A lower bound from overlapping impurity models for a ring of 16 sites in the Hubbard model

The 16 sites have one orbital each, and the 16 bonds are 1–2–…–16 and 1–16. The Hamiltonian is H = −t Σ hᵢⱼ + U Σ nᵢ↑nᵢ↓, where hᵢⱼ = Σσ (c†ᵢσ cⱼσ + h.c.) hops along a bond. Here t = 1 and U = 1, so energies are in units of t.

We bound E₀, the lowest energy of this finite lattice model with 15 electrons, by writing H as small impurity models plus free electrons.

Bounds are rounded outwards (lower ones down, upper ones up). Gaps and their percentages come from the printed numbers.

The one-electron levels are ±2, ±1.848 (twice), ±1.414 (twice), ±0.765 (twice) and 0 (twice), so 15 free electrons leave an open shell, with one in the two orbitals at 0. The best determinant found gives −16.621 and a matrix-product state of bond dimension 320 gives E₀ ≤ −16.877. The difference, 0.256, serves as the correlation energy.

Let P be the spin-summed density matrix of free electrons at a temperature τ. For τ = 0.2, the best of seven tried for single sites, the chemical potential is −0.18 and the occupations, each rounded from its full value, are over 1.99 (×5), 1.90 (×2), 0.59 (×2), 0.02 (×2) and under 0.01 (×5). In P, site i is tied to just one other orbital, its bath fᵢ ∝ Σ Pᵢⱼcⱼ over j ≠ i. Since n↑n↓ = 0.5(n − 1)² + 0.5(n − 1), we take from H, for each site, the two-orbital piece 0.5(nᵢ − 1)² − vΣσ(c†ᵢσfᵢσ + h.c.) + a(nᵢ − 1) + b(Σσ f†ᵢσfᵢσ − 1), with fᵢ normalized. What remains has no interaction, and the lowest energies of all the parts add up to a lower bound, although the fᵢ overlap. A piece's lowest energy is taken over all electron numbers. Below, fᵢ is row i of 100P, rounded and without its smallest entries, for the first of the equivalent sites; v, a and b are tuned; and the slack is the piece's mean in the symmetry-averaged trial state less its bound.

sites | fᵢ ∝ | v | a | b | energy ≥ | slack
1, 2, 3, 4, 5, 6, 7, 8, 9, 10, 11, 12, 13, 14, 15, 16 | 62c₂ + 62c₁₆ − 17c₄ − 17c₁₄ + 7c₆ + 7c₁₂ + 6c₃ + 6c₁₅ − 5c₅ − 5c₁₃ + 4c₇ − 4c₉ + 4c₁₁ | 0.26 | 0.05 | −0.04 | −0.3298 | 0.054

The 16 pieces add up to at least −5.2768. H's one-body matrix less theirs has eigenvalues e = −1.3741, −1.2681 (twice), −0.8028 (twice), −0.2515 (twice), −0.2360 (twice), 0.2437 (twice), 0.8679 (twice), 1.3322 (twice) and 1.4434, and the remainder is Σ e(n − 1) over those orbitals, plus (U/2)(15 − 16) = −0.5. With 15 electrons Σ e(n − 1) is at least −12.114, so E₀ ≥ −0.5 − 12.114 − 5.2768 = −17.8908. The 16 pieces' slacks add up to 0.864, which is 85% of the 1.0138 between this and the upper bound.

With P unrounded, τ sets how far the baths reach. A piece can also be a bond with its baths (orthogonalized to it and each other), any one-body terms and tuned shares of U. Each bound is found and verified in about 0.04 s for sites and 0.1 s for bonds, and gaps are shares of the correlation energy.

τ | neighbours' share of Σ Pᵢⱼ², i ≠ j | E₀ ≥ from 16 sites | gap | E₀ ≥ from 16 bonds | gap
0.1 | 88% | −17.921 | 408% | −17.527 | 254%
0.2 | 90% | −17.885 | 394% | −17.496 | 242%
0.3 | 93% | −17.888 | 395% | −17.472 | 232%
0.5 | 97% | −17.974 | 429% | −17.492 | 240%
0.7 | 99% | −18.043 | 455% | −17.502 | 244%
1 | 99% | −18.111 | 482% | −17.519 | 251%
2 | 99.9% | −18.180 | 509% | −17.544 | 261%

At τ = 0.3, the 16 connected triples with their baths (up to six orbitals, 3.7 s) give E₀ ≥ −17.139, a gap of 102%. Without baths, the bounds and gaps are −20.110 (1263%) for sites, −19.280 (939%) for bonds, −18.142 (494%) for triples and −17.513 (248%) for connected sets of four. At best, −17.139 ≤ E₀ ≤ −16.877. At other U, the best of those temperatures give:

U | best determinant | E₀ ≤ | τ | E₀ ≥ from sites | gap | τ | E₀ ≥ from bonds | gap
0.5 | −18.362 | −18.425 | 0.1 | −18.833 | 648% | 0.1 | −18.691 | 422%
2 | −13.192 | −14.192 | 0.5 | −16.026 | 183% | 0.7 | −15.043 | 85%
4 | −8.151 | −10.401 | 1 | −13.400 | 133% | 1 | −11.624 | 54%
8 | −4.893 | −6.825 | 2 | −10.601 | 195% | 2 | −8.708 | 97%